Bounds along a uniform stretch of LiH₄⁵⁺ (trigonal bipyramid)

Two electrons move in the continuum around fixed nuclei: Li and H(1) are the poles of a trigonal bipyramid with every edge R, and H(2), H(3) and H(4) go round its equator. In atomic units Ĥ = h₁ + h₂ + 1/r₁₂ + 16.8371…/R, with h = −∇²/2 − 3/r_Li − 1/r_H(1) − 1/r_H(2) − 1/r_H(3) − 1/r_H(4), and the last term of Ĥ is the Coulomb energy among the centres. A third electron is also added, with its own h and repulsions. The point group is C3v, with Li at (0, 0, 0.58)R, H(1) at (0, 0, −1.05)R and H(2) at (0.58, 0, −0.23)R and the others placed by symmetry. Enclose the lowest singlet, triplet, doublet and quartet at R = 1, 1.5 and 2.5, and the two-electron levels between those sizes.

Bounds are rounded outwards (lower ones down, upper ones up), with a²L rounded down and the tangents' coefficients up. Gaps come from the printed numbers.

Certified lower bounds on the lowest few levels of h are:

R | 1a₁ | 2a₁ | 1e | 3a₁
1 | −8.310 | −5.586 | −4.360 | −3.319
1.5 | −6.961 | −4.601 | −3.647 | −3.062
2.5 | −5.953 | −3.285 | −2.756 | −2.503

The electrons' repulsion is positive, so filling those levels gives a lower bound, called bare. Bazley's bound restores part of the repulsion, by the Cauchy–Schwarz inequality 1/r₁₂ ≥ (Q r₁₂ Q)⁻¹ on a set Q of orbital pairs. Correlated Gaussians give the upper bound. If that lies below Bazley's bound ρ on the next level of the same symmetry (or a later one, if several are treated together), their residual, weighted by the inverse kinetic energy, gives a third lower bound (Temple and Lehmann). The lowest singlet has no node and so is totally symmetric, while for other spins the lower bounds are taken over every symmetry and Gaussians are tried in the likeliest. The leading configurations' weights are uncertified. These first tables omit the Coulomb energy among the centres, and give in brackets the gap to the upper bound as a share of the trial function's mean electron repulsion W.

R | lowest singlet found | W | bare | Bazley | ρ | best enclosure
1 | ¹A₁ (1a₁)² 96% | 1.486 | −16.620 | −15.103 (7.5%) | −12.728 | [−14.991066, −14.990909] (0.011%)
1.5 | ¹A₁ (1a₁)² 94%, 1a₁ 2a₁ 3% | 1.466 | −13.922 | −12.396 (8.3%) | −10.743 | [−12.274953, −12.274811] (0.0097%)
2.5 | ¹A₁ (1a₁)² 96% | 1.551 | −11.906 | −10.344 (9.8%) | −8.724 | [−10.1925061, −10.1924746] (0.0020%)

R | lowest triplet found | W | bare | Bazley | ρ | best enclosure
1 | ³A₁ 1a₁ 2a₁ 99% | 0.830 | −13.896 | −13.054 (1.8%) | −10.937 | [−13.039793, −13.039466] (0.039%)
1.5 | ³A₁ 1a₁ 2a₁ 98% | 0.647 | −11.562 | −10.897 (1.4%) | −9.484 | [−10.888308, −10.887959] (0.054%)
2.5 | ³A₁ 1a₁ 2a₁ 96%, 1a₁ 3a₁ 3% | 0.455 | −9.238 | −8.755 (1.5%) | −8.066 | [−8.7481328, −8.7480617] (0.016%)

R | lowest doublet found | W | bare | Bazley | ρ | best enclosure
1 | ²A₁ | 3.231 | −22.206 | −18.881 (5.3%) | −17.069 | [−18.823, −18.711] (3.5%)
1.5 | ²A₁ | 2.775 | −18.523 | −15.631 (5.6%) | −14.369 | [−15.580, −15.476] (3.7%)
2.5 | ²A₁ | 2.378 | −15.191 | −12.704 (6.8%) | −12.105 | [−12.5754, −12.5421] (1.4%)

R | lowest quartet found | W | bare | Bazley | ρ | best enclosure
1 | ⁴E | 2.317 | −18.256 | −15.866 (2.5%) | −14.549 | [−15.866, −15.808] (2.5%)
1.5 | ⁴E | 1.838 | −15.209 | −13.286 (1.6%) | −12.355 | [−13.286, −13.257] (1.6%)
2.5 | ⁴E | 1.282 | −11.994 | −10.622 (1.8%) | −10.075 | [−10.622, −10.5986] (1.8%)

R | triplet − singlet with Bazley's bounds | with the best
1 | [1.936909, 2.063534] | [1.951116, 1.951600]
1.5 | [1.377811, 1.508041] | [1.386503, 1.386994]
2.5 | [1.4374746, 1.5959383] | [1.4443418, 1.4444444]

Scaling lengths by R turns R²Ĥ into a kinetic energy plus R times a fixed potential, so for the total energy R²E is concave. At each size a, adding the centres' unrounded energy gives totals L ≤ E ≤ U. Chords of a²L bound R²E from below, and the trial function, of kinetic energy T, gives the tangent a²T + a(U − T)R from above. U is raised by 0.0001, which covers the rounding of T for R ≥ a/2.

a | singlet [L, U] | T | a²L | tangent | halfway to the next size
1 | [1.8460, 1.8464] | 6.9964 | 1.8460 | 6.9964 − 5.1500R | E(1.25) ∈ [−0.17, 0.36]
1.5 | [−1.0503, −1.0499] | 6.8627 | −2.3632 | 15.4411 − 11.8689R | E(2) ∈ [−3.00, −2.07]
2.5 | [−3.4577, −3.4575] | 7.2040 | −21.6107 | 45.0250 − 26.6537R | —

a | triplet [L, U] | T | a²L | tangent | halfway to the next size
1 | [3.7973, 3.7978] | 7.3120 | 3.7973 | 7.3120 − 3.5142R | E(1.25) ∈ [1.45, 1.86]
1.5 | [0.3364, 0.3369] | 6.0495 | 0.7569 | 13.6114 − 8.5689R | E(2) ∈ [−1.48, −0.88]
2.5 | [−2.0133, −2.0131] | 5.2091 | −12.5832 | 32.5569 − 18.0555R | —